Ground state of 7 particles with the Riesz repulsion 1/r² in a hard-walled disc

7 identical classical particles are confined to the disc ρ ≤ 1 in 2 dimensions. Each of the 21 pairs adds v = 1/r², with r the straight-line distance. Enclose the lowest energy E₀ over all configurations.

Bounds are rounded outwards (lower ones down, upper ones up) after allowing for numerical error, which can move even a round value. Gaps come from the printed bounds.

The tangent in r² at r = 1.53 gives v ≥ 0.85437 − 0.18249r² (rounded outwards). All points lie in a ball of squared radius 1, so Σ_pairs r² ≤ 49, and E₀ ≥ 8.99. A regular 7-gon at ρ = 1 has the distances 0.868, 1.564, 1.95. Unrounded, they give v = 1.3280, 0.40899, 0.26302, so E₀ ≤ 14.0001.

The best of 600 numerical descents (7 mirror lines), with its particles grouped by ρ, and with distances and energies from the unrounded positions:
particles | ρ | azimuths φ (°) | nearest r | Σv within
7 | 1 | 0 51 103 154 206 257 309 | 0.868 | 14.0000
The total, verified and rounded up, gives E₀ ≤ 14.0001.

Let K(x, x′) = Σ_m K_m(ρ, ρ′) cos m(φ − φ′). If each K_m is a positive semidefinite form in a few functions of ρ, then Σ_ij K, with i = j included, is a sum of squares. Subtracting it and sharing the one-body terms among the pairs gives E₀ ≥ 21 min [v − 2K(x, x′) + W(x) + W(x′)] with W = −K(x, x)/6. With functions adapted to the trial configuration above, a semidefinite program picks K at sampled positions, and the minimum is then bounded rigorously on small cells that cover all positions. Its dual, the relaxed optimum, is a pair distribution that no configuration need have. The table gives its (uncertified) particle count and mean ρ. Gaps are relative to 7a|v′(a)| = 18.6, with a = 0.868 the median nearest distance.
functions for m = 0, 1, … | relaxed optimum | lower bound | gap | seconds
2 1 1 | 7 at 1 | 11.47 | 14% | 8.9
3 2 1 1 | 7 at 1 | 12.99 | 5.4% | 8.4
4 2 2 2 1 1 1 | 7 at 1 | 13.9989 | 0.0065% | 9.6

A harmonic costs nothing on a thin ring where its own sum vanishes. On the trial's largest row, the unrounded angles give Σ_ij cos m(φ − φ′) = 0 for m = 1 to 6. Most of the best kernel's gap of 0.0012 is lost in passing from sampled positions to whole cells.

In all, 13.9989 ≤ E₀ ≤ 14.0001, a gap of 0.0065% against the tangent's 27%.